Moments of a positive wave function for a sextic potential in four dimensions

(a) A particle in four dimensions has H = −∇² + V with V = r⁶/4 + r⁴/2 − 6r² (ħ²/2m = 1). E₀ is its lowest energy. Enclose E₀ by the method of Handy and Bessis, with no trial state.
(b) As in (a), with V = r⁶ + r⁴ − 6r².
(c) As in (a), with V = 4r⁶ + 2r⁴ − 6r².

Bounds are rounded outwards (lower ones down, upper ones up). Gaps and percentages come from the rounded numbers as printed.

(a) The ground state has no node, so work among radial states. Here ∇²ψ = ψ″ + 3ψ′/r, with weight r³.

The lowest eigenfunction ψ is positive, so μₙ = (r²ⁿ e^(−r⁴/8 − r²/4), ψ) are moments of a positive measure; set μ₀ = 1. Moving H onto the test function gives Eμₙ = (H(r²ⁿ e^(−r⁴/8 − r²/4)), ψ), which fixes each next moment.

Eμ₀ = 2μ₀ − 13μ₁/4 gives μ₁ = (8 − 4E)/13. Now μ₁ ≥ 0, that is E ≤ 2.

Eμ₁ = −8μ₀ + 4μ₁ − 5μ₂/4 gives μ₂ = (16E² − 96E − 288)/65. By Cauchy–Schwarz, μ₀μ₂ − μ₁² ≥ 0, that is 4E² − 29E − 127 ≥ 0. Its real zeros are near −3.0750 and 10.3. It is negative on [−3.07, 2], so E₀ < −3.07.

Eμ₂ = −24μ₁ + 6μ₂ + 3μ₃/4 gives μ₃ = (64E³ − 768E² − 768E + 10752)/195. By Cauchy–Schwarz, μ₁μ₃ − μ₂² ≥ 0, that is −4E⁴ + 53E³ − 30E² − 804E + 354 ≥ 0. Its real zeros are near −3.46409, 0.438, 5.32 and 11.0. It is negative for E ≤ −3.465, so E₀ > −3.465.

Eμ₃ = −48μ₂ + 8μ₃ + 11μ₄/4 gives μ₄ = (256E⁴ − 5120E³ + 30720E² + 12288E − 509952)/2145. By Cauchy–Schwarz, μ₂μ₄ − μ₃² ≥ 0, that is −4E⁶ + 93E⁵ − 327E⁴ − 3900E³ + 14724E² + 38808E − 101448 ≥ 0. Its real zeros are near −5.02, −3.428331, 1.97, 4.94, 10.9 and 13.9. It is negative on [−3.4283, −3.07], so E₀ < −3.4283.

So −3.4650 ≤ E₀ ≤ −3.4283, a gap of 0.78% of the zero-point energy (4.69). Numerically (uncertified) E₀ ≈ −3.43578. On the same scale the lower bound misses it by 0.62%, and the upper bounds 2.0000, −3.0700 and −3.4283 by 116%, 7.8% and 0.16%.

(b) The lowest eigenfunction ψ is positive, so μₙ = (r²ⁿ e^(−r⁴/4 − r²/4), ψ) are moments of a positive measure; set μ₀ = 1. Moving H onto the test function gives Eμₙ = (H(r²ⁿ e^(−r⁴/4 − r²/4)), ψ), which fixes each next moment.

Eμ₀ = 2μ₀ − μ₁/4 gives μ₁ = 8 − 4E. Now μ₁ ≥ 0, that is E ≤ 2.

Eμ₁ = −8μ₀ + 4μ₁ + 15μ₂/4 gives μ₂ = (−16E² + 96E − 96)/15. By Cauchy–Schwarz, μ₀μ₂ − μ₁² ≥ 0, that is −8E² + 33E − 33 ≥ 0. Its real zeros are near 1.70346 and 2.42. It is negative for E ≤ 1.703, so E₀ > 1.703.

Eμ₂ = −24μ₁ + 6μ₂ + 31μ₃/4 gives μ₃ = (−64E³ + 768E² − 8448E + 13824)/465. By Cauchy–Schwarz, μ₁μ₃ − μ₂² ≥ 0, that is −8E⁴ + 81E³ + 426E² − 2484E + 2682 ≥ 0. Its real zeros are near −6.53, 1.74693, 2.34 and 12.6. It is negative on [1.747, 2], so E₀ < 1.747.

Eμ₃ = −48μ₂ + 8μ₃ + 47μ₄/4 gives μ₄ = (−256E⁴ + 5120E³ − 153600E² + 897024E − 1013760)/21855. By Cauchy–Schwarz, μ₂μ₄ − μ₃² ≥ 0, that is −8E⁶ + 161E⁵ + 1665E⁴ − 27372E³ − 88236E² + 645912E − 728136 ≥ 0. Its real zeros are near −11.5, −6.90, 1.725025, 2.41, 12.7 and 21.7. It is negative on [1.703, 1.725], so E₀ > 1.725.

So 1.7250 ≤ E₀ ≤ 1.7470, a gap of 0.38% of the zero-point energy (5.79). Numerically (uncertified) E₀ ≈ 1.73319. On the same scale the lower bounds 1.7030 and 1.7250 miss it by 0.52% and 0.14%, and the upper bounds 2.0000 and 1.7470 by 4.6% and 0.24%.

(c) The lowest eigenfunction ψ is positive, so μₙ = (r²ⁿ e^(−r⁴/2 − r²/4), ψ) are moments of a positive measure; set μ₀ = 1. Moving H onto the test function gives Eμₙ = (H(r²ⁿ e^(−r⁴/2 − r²/4)), ψ), which fixes each next moment.

Eμ₀ = 2μ₀ + 23μ₁/4 gives μ₁ = (4E − 8)/23. Now μ₁ ≥ 0, that is E ≥ 2.

Eμ₁ = −8μ₀ + 4μ₁ + 55μ₂/4 gives μ₂ = (16E² − 96E + 864)/1265. By Cauchy–Schwarz, μ₀μ₂ − μ₁² ≥ 0, that is −16E² + 41E + 511 ≥ 0. Its real zeros are near −4.51 and 7.0760. It is negative for E ≥ 7.08, so E₀ < 7.08.

Eμ₂ = −24μ₁ + 6μ₂ + 87μ₃/4 gives μ₃ = (64E³ − 768E² + 26880E − 62976)/110055. By Cauchy–Schwarz, μ₁μ₃ − μ₂² ≥ 0, that is −16E⁴ + 137E³ + 5946E² − 21972E − 72726 ≥ 0. Its real zeros are near −17.0, −2.14, 5.6211 and 22.1. It is negative on [2, 5.62], so E₀ > 5.62.

So 5.62 ≤ E₀ ≤ 7.08, a gap of 18% of the zero-point energy (8.20). Numerically (uncertified) E₀ ≈ 6.173. On the same scale the lower bounds 2.00 and 5.62 miss it by 51% and 6.7%, and the upper by 11%.